# Aronszajn's intermediate Hamiltonians, which keep a few squares of a positive perturbation: one C–N π bond and one N–H σ bond of the methaniminium ion with the three bonds at N in one plane

The methaniminium ion (CH₄N⁺, SMILES C=[NH2+]), with the three bonds at N in one plane. Bond lengths in Å: C–N 1.26; N–H5 1.02. We keep 4 electrons in 4 localized RHF/def2-SVP orbitals, and freeze the other 12. Filled in the mean field: 1 = σ(N–H5), 2 = π(C–N). Empty: 3 = π*(C–N), 4 = σ*(N–H5). The exchange integrals (pq|pq) listed below are rounded up, to keep the repulsion positive.

H = Σ h_pq E_pq + ½ Σ (pq|rs) (E_pq E_rs − δ_qr E_ps), where E_pq = a†_p↑ a_q↑ + a†_p↓ a_q↓. It is defined by these rounded integrals, in units of 10 millihartree, with h_pq = h_qp and (pq|rs) = (qp|rs) = (rs|pq). Any others are zero.
h11 = −286, h22 = −230, h33 = −169, h44 = −177, h14 = −27, h23 = 33
(11|11) = 79, (11|22) = 50, (11|33) = 40, (11|44) = 68, (22|22) = 55, (22|33) = 48, (22|44) = 44, (33|33) = 54, (33|44) = 36, (44|44) = 67
(12|12) = 4, (13|13) = 2, (14|14) = 17, (23|23) = 14, (24|24) = 2, (34|34) = 2
(11|14) = 6, (11|23) = −14, (22|14) = 11, (22|23) = −8, (33|14) = 8, (33|23) = 3, (44|23) = −12
(12|13) = −2, (12|24) = 2, (12|34) = −2, (13|24) = −1, (13|34) = 1, (14|23) = −5, (24|34) = −1

Proved bounds are rounded outwards, and the gaps between them come from the printed numbers. Means, estimates and other approximate numbers below are rounded one at a time, so a list of them can miss its exact total in the last digit, and one that shows as zero may just be small.

Let E be the lowest energy of 4 electrons in a singlet. The plan is to write H = B + V, where B's spectrum is known and V is positive, and then to keep just enough of V. We use the whole space to decide what to keep. But the proof needs V's action on only a few states, so it also works when there are infinitely many, provided that B has only finitely many levels, and no continuum, below E. Write n1 = E_11, T12 = E_12 + E_21 and so on.

## A trial state

H is small enough to diagonalize numerically, so we use the ground state and its energy to choose a short trial state, allowing up to nine configurations and 30 determinants in all. For an upper bound, mix these configurations, where |2↑↓0⟩ means a†_1↑ a†_1↓ a†_2↑ a†_3↓ acting on the vacuum, and so on:
φ1 = |2200⟩
φ2 = |2020⟩
φ3 = |0202⟩
φ4 = |↑↑↓↓⟩ − 2|↑↓↑↓⟩ + |↑↓↓↑⟩ + |↓↑↑↓⟩ − 2|↓↑↓↑⟩ + |↓↓↑↑⟩
φ5 = |2↑↓0⟩ − |2↓↑0⟩
φ6 = |0022⟩
φ7 = |0220⟩
φ8 = |2002⟩
The determinant |2200⟩ has the energy −2·286 − 2·230 + 79 + 55 + 4·50 − 2·4 = −706. By the Slater–Condon rules, the lower triangle of ⟨φi|H + 706|φj⟩ is
φ1: 0
φ2: 14, 85
φ3: 17, 0, 186
φ4: −30, −18, −18, 1734
φ5: −2, 20, 0, −24, 100
φ6: 0, 17, 14, −30, 0, 275
φ7: 2, 4, 2, 12, 4, 2, 181
φ8: 2, 2, 4, 12, −2, 2, 0, 164
Take ψ = 200 φ1 − 34 φ2 − 18 φ3 + 3 φ4 + 11 φ5 + 3 φ6 − 2 φ7 − 2 φ8. Then ⟨ψ|H + 706|ψ⟩ = −186339 and ⟨ψ|ψ⟩ = 41847, so E ≤ −706 − 186339/41847 ≤ −710.45.

## Choosing the solvable part

Taking V to be the whole repulsion would leave a lowest energy of about −1074, which is far too low. So put only the repulsion of the density's fluctuation into V. That is ½ Σ (pq|rs) δE_pq δE_rs, with each δE measured from its mean in φ1, and an exact Cholesky factorization shows that it is a sum of squares. What it leaves of H is
−468 − 79 n1 − 57.5 n2 − 29 n3 + 3 n4 + 2.5 T14 − 7 T23
Squaring a_p ± a_q and its adjoint bounds each ±T_pq by n_p + n_q, by 4 − n_p − n_q, and so by 2. Use the first if φ1 has fewer than two electrons in p and q, the second if it has more, and otherwise 2. Putting those squares into V too leaves
B = −487 − 79 n1 − 57.5 n2 − 29 n3 + 3 n4

From here on, measure energies from −706, so that the upper bound from ψ is −4.45. With the occupations written in a row, the lowest of B's 20 singlet levels are
−54 for 2200, −25.5 for 2110, −4 for 1210, 3 for 2020, 6.5 for 2101
Each square that we keep will have rank one, so adding it to B can lift only one level past a given energy. So a tight bound needs a square for each level of B below E. If no level lies between E and the energy of ψ, that is two squares.

## Keeping one square

Since V = H − B is positive, the Cauchy–Schwarz inequality gives V ≥ V|ψ⟩⟨ψ|V/⟨ψ|V|ψ⟩. More generally, for several states u,
V ≥ Σ V|u_j⟩ (S⁻¹)_jk ⟨u_k|V, with S_jk = ⟨u_j|V|u_k⟩,
because the difference is (1 − R)† V (1 − R), for R = Σ |u_j⟩ (S⁻¹)_jk ⟨u_k|V. Call B plus the right-hand side H′. It acts on each u just as H does, so it is best to start with a good trial state.
For the normalized ψ, V has a mean of about 46.2, and Vψ has a length of about 49.6, with 95% of its weight on 2200 and 3.9% on 0202, leaving out any smaller parts.

The lowest levels of H′ are now about −25.59, −4.51 and −4.00. In its lowest state, the part of V that has been left out has a mean of about 75.54.

## The second square

Let w be the lowest state of H′, normalized, and V′ the part of V that is left out. Adding a state χ to the u raises the energy of w by ⟨χ|V′|w⟩²/⟨χ|V′|χ⟩, but the lowest level can't rise past the present second one. For each new square, we evaluate that formula for every configuration of up to six determinants that the u don't already span. The leading candidates are those in the top three, either by that formula or by their weight in w. Here are the leading candidates out of 20 configurations, with computed values.

|2200⟩: weight 0.007 in w, raises its energy by 3.61, new lowest level −24.44
|2↑↓0⟩ − |2↓↑0⟩: weight 0.993 in w, raises its energy by 75.53, new lowest level −4.52
|0202⟩: weight 0.000 in w, raises its energy by 0.01, new lowest level −25.58
|0↑↓2⟩ − |0↓↑2⟩: weight 0.000 in w, raises its energy by 2.91, new lowest level −23.85

Take χ1 = |2↑↓0⟩ − |2↓↑0⟩. For the normalized χ1, V has a mean of about 75.5, and Vχ1 has a length of about 79.8, with 89% of its weight on 2110, 4.5% on 0112 and 3.1% on 2020, leaving out any smaller parts.

The lowest levels of H′ are now about −4.52, −4.00 and 1.61. In its lowest state, the part of V that has been left out has a mean of about 0.19.
The lowest level is now within about 12% of the upper bound, which is our rule for stopping.

## Proving the bound

Completing squares in two different orders shows that the number of levels of H′ below L is the number of levels of B below L, less the number of negative eigenvalues of the Weinstein–Aronszajn matrix
W_jk = S_jk + ⟨u_j|V (B − L)⁻¹ V|u_k⟩.
Take L = −4.52, which has two levels of B below it. With the states as written, and not normalized, the lower triangle of W is about
ψ: −241
χ1: −190, −328
Gaussian elimination in exact arithmetic, on the unrounded matrix, gives pivots of about −241 and −178, of which two are negative. So H′ has no level below L, and E ≥ −706 − 4.52 = −710.52.

## Result

So −710.52 ≤ E ≤ −710.45 is proved for this Hamiltonian. The window is 0.07 wide (about 0.70 millihartree), against the 4.45 by which the upper bound lies below the mean-field determinant. Diagonalizing in floating point gives E ≈ −710.48, which isn't part of the proof.

# The same method for one C–N π bond and one N–H σ bond of the methaniminium ion with the three bonds at N each 16° out of plane

The methaniminium ion (CH₄N⁺, SMILES C=[NH2+]), with the three bonds at N each 16° out of plane. Bond lengths in Å: C–N 1.26; N–H5 1.02. We keep 4 electrons in 4 localized RHF/def2-SVP orbitals, and freeze the other 12. Filled in the mean field: 1 = σ(N–H5), 2 = π(C–N). Empty: 3 = π*(C–N), 4 = σ*(N–H5). The exchange integrals (pq|pq) listed below are rounded up, to keep the repulsion positive.

H = Σ h_pq E_pq + ½ Σ (pq|rs) (E_pq E_rs − δ_qr E_ps), where E_pq = a†_p↑ a_q↑ + a†_p↓ a_q↓. It is defined by these rounded integrals, in units of 10 millihartree, with h_pq = h_qp and (pq|rs) = (qp|rs) = (rs|pq). Any others are zero.
h11 = −283, h22 = −237, h33 = −169, h44 = −178, h12 = 10, h13 = 8, h14 = −27, h23 = 31, h24 = 5, h34 = −1
(11|11) = 76, (11|22) = 51, (11|33) = 40, (11|44) = 67, (22|22) = 58, (22|33) = 47, (22|44) = 46, (33|33) = 55, (33|44) = 36, (44|44) = 66
(12|12) = 4, (13|13) = 3, (14|14) = 17, (23|23) = 13, (24|24) = 2, (34|34) = 2
(11|12) = −3, (11|13) = −5, (11|14) = 5, (11|23) = −11, (11|24) = −2, (11|34) = −1, (22|12) = −1, (22|13) = −1, (22|14) = 12, (22|23) = −10, (22|24) = −1, (33|12) = 1, (33|13) = 1, (33|14) = 8, (33|23) = 4, (33|34) = −1, (44|12) = −3, (44|13) = −4, (44|23) = −10, (44|24) = −2
(12|13) = −1, (12|23) = 2, (12|24) = 2, (12|34) = −1, (13|23) = 2, (13|24) = −1, (13|34) = 1, (14|23) = −5, (14|24) = −1, (14|34) = −1, (23|24) = 1, (24|34) = −1

Let E be the lowest energy of 4 electrons in a singlet.

## A trial state

H is small enough to diagonalize numerically, so we use the ground state and its energy to choose a short trial state, allowing up to nine configurations and 30 determinants in all. For an upper bound, mix these configurations, where |2↑↓0⟩ means a†_1↑ a†_1↓ a†_2↑ a†_3↓ acting on the vacuum, and so on:
φ1 = |2200⟩
φ2 = |2020⟩
φ3 = |0202⟩
φ4 = |↑↑↓↓⟩ − 2|↑↓↑↓⟩ + |↑↓↓↑⟩ + |↓↑↑↓⟩ − 2|↓↑↓↑⟩ + |↓↓↑↑⟩
φ5 = |2↑↓0⟩ − |2↓↑0⟩
φ6 = |↑↓20⟩ − |↓↑20⟩
φ7 = |0022⟩
φ8 = |0220⟩
φ9 = |↑2↓0⟩ − |↓2↑0⟩
The determinant |2200⟩ has the energy −2·283 − 2·237 + 76 + 58 + 4·51 − 2·4 = −710. By the Slater–Condon rules, the lower triangle of ⟨φi|H + 710|φj⟩ is
φ1: 0
φ2: 13, 91
φ3: 17, 0, 184
φ4: −30, −24, −24, 1716
φ5: 0, 28, 0, −24, 98
φ6: −4, 14, 0, 24, 2, 240
φ7: 0, 17, 13, −30, 0, −2, 277
φ8: 3, 4, 2, 6, 2, 18, 2, 173
φ9: −2, −4, −2, 0, −6, −32, 0, 10, 128
Take ψ = 200 φ1 − 30 φ2 − 18 φ3 + 3 φ4 + 9 φ5 + 5 φ6 + 3 φ7 − 3 φ8 + 4 φ9. Then ⟨ψ|H + 710|ψ⟩ = −170632 and ⟨ψ|ψ⟩ = 41594, so E ≤ −710 − 170632/41594 ≤ −714.10.

## Choosing the solvable part

Taking V to be the whole repulsion would leave a lowest energy of about −1079, which is far too low. So put only the repulsion of the density's fluctuation into V. That is ½ Σ (pq|rs) δE_pq δE_rs, with each δE measured from its mean in φ1, and an exact Cholesky factorization shows that it is a sum of squares. What it leaves of H is
−472 − 79 n1 − 57.5 n2 − 31.5 n3 + 4.5 n4 + 3.5 T12 − 2.5 T13 + 3 T14 − 7 T23 + 0.5 T24 − 3 T34
Squaring a_p ± a_q and its adjoint bounds each ±T_pq by n_p + n_q, by 4 − n_p − n_q, and so by 2. Use the first if φ1 has fewer than two electrons in p and q, the second if it has more, and otherwise 2. Putting those squares into V too leaves
B = −512 − 75.5 n1 − 54 n2 − 34.5 n3 + 1.5 n4

From here on, measure energies from −710, so that the upper bound from ψ is −4.10. With the occupations written in a row, the lowest of B's 20 singlet levels are
−61 for 2200, −41.5 for 2110, −22 for 2020, −20 for 1210, −5.5 for 2101, −0.5 for 1120, 14 for 2011, 16 for 1201
Each square that we keep will have rank one, so adding it to B can lift only one level past a given energy. So a tight bound needs a square for each level of B below E. If no level lies between E and the energy of ψ, that is five squares.

## Keeping one square

For the normalized ψ, V has a mean of about 54.4, and Vψ has a length of about 56.7, with 97% of its weight on 2200 and 2.2% on 0202, leaving out any smaller parts.

The lowest levels of H′ are now about −41.56, −22.26 and −20.02. In its lowest state, the part of V that has been left out has a mean of about 90.23.

## The second square

Here are the leading candidates out of 20 configurations, with computed values.

|2200⟩: weight 0.004 in w, raises its energy by 2.02, new lowest level −41.15
|2↑↓0⟩ − |2↓↑0⟩: weight 0.996 in w, raises its energy by 90.20, new lowest level −23.45
|2020⟩: weight 0.000 in w, raises its energy by 3.03, new lowest level −41.13
|0↑↓2⟩ − |0↓↑2⟩: weight 0.000 in w, raises its energy by 2.38, new lowest level −40.28

Take χ1 = |2↑↓0⟩ − |2↓↑0⟩. For the normalized χ1, V has a mean of about 90.5, and Vχ1 has a length of about 95.3, with 90% of its weight on 2110, 4.3% on 2020 and 3.2% on 0112, leaving out any smaller parts.

The lowest levels of H′ are now about −23.45, −20.03 and −5.63. In its lowest state, the part of V that has been left out has a mean of about 103.40.

## The third square

|2200⟩: weight 0.025 in w, raises its energy by 69.35, new lowest level −20.04
|2020⟩: weight 0.899 in w, raises its energy by 102.92, new lowest level −20.04
|↑2↓0⟩ − |↓2↑0⟩: weight 0.005 in w, raises its energy by 0.78, new lowest level −23.42
|0022⟩: weight 0.000 in w, raises its energy by 1.93, new lowest level −22.50

Take χ2 = |2020⟩. For the normalized χ2, V has a mean of about 113.0, and Vχ2 has a length of about 118.2, with 91% of its weight on 2020, 2.8% on 2110 and 2.1% on 0022, leaving out any smaller parts.

The lowest levels of H′ are now about −20.04, −5.64 and −4.32. In its lowest state, the part of V that has been left out has a mean of about 83.67.

## The fourth square

|2200⟩: weight 0.002 in w, raises its energy by 2.70, new lowest level −19.06
|↑2↓0⟩ − |↓2↑0⟩: weight 0.996 in w, raises its energy by 83.67, new lowest level −5.65
|↑20↓⟩ − |↓20↑⟩: weight 0.000 in w, raises its energy by 0.10, new lowest level −20.01
|↑↓20⟩ − |↓↑20⟩: weight 0.000 in w, raises its energy by 2.03, new lowest level −19.76

Take χ3 = |↑2↓0⟩ − |↓2↑0⟩. For the normalized χ3, V has a mean of about 84.0, and Vχ3 has a length of about 86.2, with 95% of its weight on 1210 and 3.4% on 1120, leaving out any smaller parts.

The lowest levels of H′ are now about −5.65, −4.32 and −1.51. In its lowest state, the part of V that has been left out has a mean of about 67.20.

## The fifth square

|2200⟩: weight 0.075 in w, raises its energy by 0.01, new lowest level −5.64
|2↑0↓⟩ − |2↓0↑⟩: weight 0.915 in w, raises its energy by 67.04, new lowest level −4.43
|↑↓20⟩ − |↓↑20⟩: weight 0.001 in w, raises its energy by 0.03, new lowest level −5.64
|↑↓↑↓⟩ − |↑↓↓↑⟩ − |↓↑↑↓⟩ + |↓↑↓↑⟩: weight 0.000 in w, raises its energy by 0.28, new lowest level −5.56
|↑↓02⟩ − |↓↑02⟩: weight 0.000 in w, raises its energy by 1.86, new lowest level −4.97

Take χ4 = |2↑0↓⟩ − |2↓0↑⟩. For the normalized χ4, V has a mean of about 73.5, and Vχ4 has a length of about 75.4, with 95% of its weight on 2101 and 3.4% on 1102, leaving out any smaller parts.

The lowest levels of H′ are now about −4.43, −1.52 and 13.44. In its lowest state, the part of V that has been left out has a mean of about 1.65.
The lowest level is now within about 12% of the upper bound, which is our rule for stopping.

## Proving the bound

Take L = −4.43, which has five levels of B below it. With the states as written, and not normalized, the lower triangle of W is about
ψ: −5815
χ1: −319, −296
χ2: −351, −214, −595
χ3: −120, 39.6, −7.65, −605
χ4: 7425, 286, −1.26, 156, −9941
Gaussian elimination in exact arithmetic, on the unrounded matrix, gives pivots of about −5815, −279, −437, −592 and −103, of which five are negative. So H′ has no level below L, and E ≥ −710 − 4.43 = −714.43.

## Result

So −714.43 ≤ E ≤ −714.10 is proved for this Hamiltonian. The window is 0.33 wide (about 3.3 millihartree), against the 4.1 by which the upper bound lies below the mean-field determinant. Diagonalizing in floating point gives E ≈ −714.18, which isn't part of the proof.

# The same method for 4 electrons in 4 orbitals of the methaniminium ion with the three bonds at N each 40° out of plane

The methaniminium ion (CH₄N⁺, SMILES C=[NH2+]), with the three bonds at N each 40° out of plane. Bond lengths in Å: C–N 1.26; N–H5 1.02. We keep 4 electrons in 4 localized RHF/def2-SVP orbitals, and freeze the other 12. Filled in the mean field: 1 = σ(N–H5), 2 = sp(N). Empty: 3 = π*(C–N), 4 = σ*(N–H5). The exchange integrals (pq|pq) listed below are rounded up, to keep the repulsion positive.

H = Σ h_pq E_pq + ½ Σ (pq|rs) (E_pq E_rs − δ_qr E_ps), where E_pq = a†_p↑ a_q↑ + a†_p↓ a_q↓. It is defined by these rounded integrals, in units of 5 millihartree, with h_pq = h_qp and (pq|rs) = (qp|rs) = (rs|pq). Any others are zero.
h11 = −549, h22 = −523, h33 = −336, h44 = −365, h12 = −36, h13 = −32, h14 = −49, h23 = 37, h24 = −21, h34 = −12
(11|11) = 139, (11|22) = 105, (11|33) = 81, (11|44) = 128, (22|22) = 138, (22|33) = 83, (22|44) = 98, (33|33) = 111, (33|44) = 73, (44|44) = 130
(12|12) = 10, (13|13) = 7, (14|14) = 32, (23|23) = 15, (24|24) = 8, (34|34) = 3
(11|12) = 11, (11|13) = 13, (11|14) = 5, (11|23) = −6, (11|24) = 8, (11|34) = 3, (22|12) = 5, (22|13) = 9, (22|14) = 26, (22|23) = −23, (22|24) = 6, (22|34) = 7, (33|12) = −5, (33|13) = −7, (33|14) = 10, (33|23) = 7, (33|24) = −1, (44|12) = 10, (44|13) = 13, (44|14) = −5, (44|23) = −7, (44|24) = 7, (44|34) = 1
(12|13) = 2, (12|14) = 1, (12|23) = −1, (12|24) = 7, (12|34) = −1, (13|14) = 1, (13|23) = −5, (13|24) = 1, (13|34) = 2, (14|23) = −8, (14|24) = 3, (14|34) = 7, (23|34) = −3, (24|34) = −1

Let E be the lowest energy of 4 electrons in a singlet.

## A trial state

H is small enough to diagonalize numerically, so we use the ground state and its energy to choose a short trial state, allowing up to nine configurations and 30 determinants in all. For an upper bound, mix these configurations, where |↑↓20⟩ means a†_1↑ a†_2↓ a†_3↑ a†_3↓ acting on the vacuum, and so on:
φ1 = |2200⟩
φ2 = |0202⟩
φ3 = |2020⟩
φ4 = |↑↑↓↓⟩ − |↑↓↑↓⟩ − |↓↑↓↑⟩ + |↓↓↑↑⟩
φ5 = |↑↓20⟩ − |↓↑20⟩
φ6 = |0220⟩
φ7 = |2↑↓0⟩ − |2↓↑0⟩
φ8 = |2002⟩
φ9 = |↑02↓⟩ − |↓02↑⟩
The determinant |2200⟩ has the energy −2·549 − 2·523 + 139 + 138 + 4·105 − 2·10 = −1467. By the Slater–Condon rules, the lower triangle of ⟨φi|H + 1467|φj⟩ is
φ1: 0
φ2: 32, 335
φ3: 15, 0, 257
φ4: −34, −30, −30, 1180
φ5: 10, 0, −60, 2, 510
φ6: 7, 3, 10, 0, −72, 300
φ7: 0, 0, 60, −50, 30, −4, 204
φ8: 8, 10, 3, 0, 0, 0, −2, 356
φ9: 0, 0, −52, 122, −22, 14, −34, −4, 900
Take ψ = 200 φ1 − 18 φ2 − 14 φ3 + 5 φ4 − 7 φ5 − 5 φ6 + 6 φ7 − 4 φ8 − φ9. Then ⟨ψ|H + 1467|ψ⟩ = −223714 and ⟨ψ|ψ⟩ = 40833, so E ≤ −1467 − 223714/40833 ≤ −1472.47.

## Choosing the solvable part

Taking V to be the whole repulsion would leave a lowest energy of about −2198, which is far too low. So put only the repulsion of the density's fluctuation into V. That is ½ Σ (pq|rs) δE_pq δE_rs, with each δE measured from its mean in φ1, and an exact Cholesky factorization shows that it is a sum of squares. What it leaves of H is
−974 − 155 n1 − 122.5 n2 − 76 n3 + 0.5 n4 − 11 T12 + 6 T13 + 8.5 T14 − 13.5 T23 + 1.5 T24 + 7 T34
Squaring a_p ± a_q and its adjoint bounds each ±T_pq by n_p + n_q, by 4 − n_p − n_q, and so by 2. Use the first if φ1 has fewer than two electrons in p and q, the second if it has more, and otherwise 2. Putting those squares into V too leaves
B = −1077 − 144 n1 − 111.5 n2 − 83 n3 − 6.5 n4

From here on, measure energies from −1467, so that the upper bound from ψ is −5.47. With the occupations written in a row, the lowest of B's 20 singlet levels are
−121 for 2200, −92.5 for 2110, −64 for 2020, −60 for 1210, −31.5 for 1120, −16 for 2101, 1 for 0220, 12.5 for 2011, 16.5 for 1201
Each square that we keep will have rank one, so adding it to B can lift only one level past a given energy. So a tight bound needs a square for each level of B below E. If no level lies between E and the energy of ψ, that is six squares.

## Keeping one square

For the normalized ψ, V has a mean of about 112.2, and Vψ has a length of about 115.7, with 98% of its weight on 2200 and 1.6% on 0202, leaving out any smaller parts.

The lowest levels of H′ are now about −92.54, −64.16 and −60.01. In its lowest state, the part of V that has been left out has a mean of about 194.19.

## The second square

Here are the leading candidates out of 20 configurations, with computed values.

|2200⟩: weight 0.002 in w, raises its energy by 3.79, new lowest level −91.81
|2↑↓0⟩ − |2↓↑0⟩: weight 0.998 in w, raises its energy by 194.18, new lowest level −65.77
|2020⟩: weight 0.000 in w, raises its energy by 5.27, new lowest level −92.13
|0↑↓2⟩ − |0↓↑2⟩: weight 0.000 in w, raises its energy by 4.02, new lowest level −90.56

Take χ1 = |2↑↓0⟩ − |2↓↑0⟩. For the normalized χ1, V has a mean of about 194.5, and Vχ1 has a length of about 205.3, with 90% of its weight on 2110, 4.3% on 2020 and 2.4% on 0112, leaving out any smaller parts.

The lowest levels of H′ are now about −65.77, −60.17 and −32.12. In its lowest state, the part of V that has been left out has a mean of about 289.76.

## The third square

|2200⟩: weight 0.007 in w, raises its energy by 90.32, new lowest level −60.30
|2020⟩: weight 0.920 in w, raises its energy by 288.30, new lowest level −60.25
|↑2↓0⟩ − |↓2↑0⟩: weight 0.008 in w, raises its energy by 0.96, new lowest level −65.74
|↑↓20⟩ − |↓↑20⟩: weight 0.000 in w, raises its energy by 5.32, new lowest level −65.23

Take χ2 = |2020⟩. For the normalized χ2, V has a mean of about 321.0, and Vχ2 has a length of about 331.4, with 94% of its weight on 2020, 1.6% on 1120 and 1.6% on 2110, leaving out any smaller parts.

The lowest levels of H′ are now about −60.25, −33.54 and −16.08. In its lowest state, the part of V that has been left out has a mean of about 169.94.

## The fourth square

|2200⟩: weight 0.000 in w, raises its energy by 0.04, new lowest level −60.24
|↑2↓0⟩ − |↓2↑0⟩: weight 0.990 in w, raises its energy by 169.89, new lowest level −33.84
|↑↓20⟩ − |↓↑20⟩: weight 0.000 in w, raises its energy by 0.31, new lowest level −60.22
|0220⟩: weight 0.000 in w, raises its energy by 2.78, new lowest level −59.80
|0202⟩: weight 0.000 in w, raises its energy by 0.53, new lowest level −59.97

Take χ3 = |↑2↓0⟩ − |↓2↑0⟩. For the normalized χ3, V has a mean of about 173.0, and Vχ3 has a length of about 177.8, with 95% of its weight on 1210 and 2.5% on 0220, leaving out any smaller parts.

The lowest levels of H′ are now about −33.84, −16.09 and −6.06. In its lowest state, the part of V that has been left out has a mean of about 259.26.

## The fifth square

|2200⟩: weight 0.009 in w, raises its energy by 48.90, new lowest level −18.35
|↑20↓⟩ − |↓20↑⟩: weight 0.001 in w, raises its energy by 0.00, new lowest level −33.84
|↑↓20⟩ − |↓↑20⟩: weight 0.927 in w, raises its energy by 259.07, new lowest level −16.09
|0220⟩: weight 0.000 in w, raises its energy by 7.98, new lowest level −33.04

Take χ4 = |↑↓20⟩ − |↓↑20⟩. For the normalized χ4, V has a mean of about 286.5, and Vχ4 has a length of about 295.2, with 94% of its weight on 1120, 3.0% on 0220 and 2.1% on 2020, leaving out any smaller parts.

The lowest levels of H′ are now about −16.09, −6.06 and −2.81. In its lowest state, the part of V that has been left out has a mean of about 164.79.

## The sixth square

|2200⟩: weight 0.006 in w, raises its energy by 0.14, new lowest level −16.06
|2↑0↓⟩ − |2↓0↑⟩: weight 0.992 in w, raises its energy by 164.76, new lowest level −6.11
|↑20↓⟩ − |↓20↑⟩: weight 0.000 in w, raises its energy by 1.59, new lowest level −15.86
|↑↓02⟩ − |↓↑02⟩: weight 0.000 in w, raises its energy by 6.73, new lowest level −13.45
|0202⟩: weight 0.000 in w, raises its energy by 0.02, new lowest level −16.08

Take χ5 = |2↑0↓⟩ − |2↓0↑⟩. For the normalized χ5, V has a mean of about 166.0, and Vχ5 has a length of about 172.4, with 93% of its weight on 2101 and 4.6% on 1102, leaving out any smaller parts.

The lowest levels of H′ are now about −6.11, −2.82 and 11.39. In its lowest state, the part of V that has been left out has a mean of about 14.39.
The lowest level is now within about 12% of the upper bound, which is our rule for stopping.

## Proving the bound

Take L = −6.11, which has six levels of B below it. With the states as written, and not normalized, the lower triangle of W is about
ψ: −9057
χ1: −647.2, −509.4
χ2: −75.23, −352.7, −1508
χ3: −1850, −100.5, −102.5, −537.6
χ4: 1284, −267.6, 846.1, 704.2, −5230
χ5: −3717, −44.52, 104.6, −117.8, 104.2, −5167
Gaussian elimination in exact arithmetic, on the unrounded matrix, gives pivots of about −9057, −463, −1247, −148, −3101 and −379, of which six are negative. So H′ has no level below L, and E ≥ −1467 − 6.11 = −1473.11.

## Result

So −1473.11 ≤ E ≤ −1472.47 is proved for this Hamiltonian. The window is 0.64 wide (about 3.2 millihartree), against the 5.47 by which the upper bound lies below the mean-field determinant. Diagonalizing in floating point gives E ≈ −1472.59, which isn't part of the proof.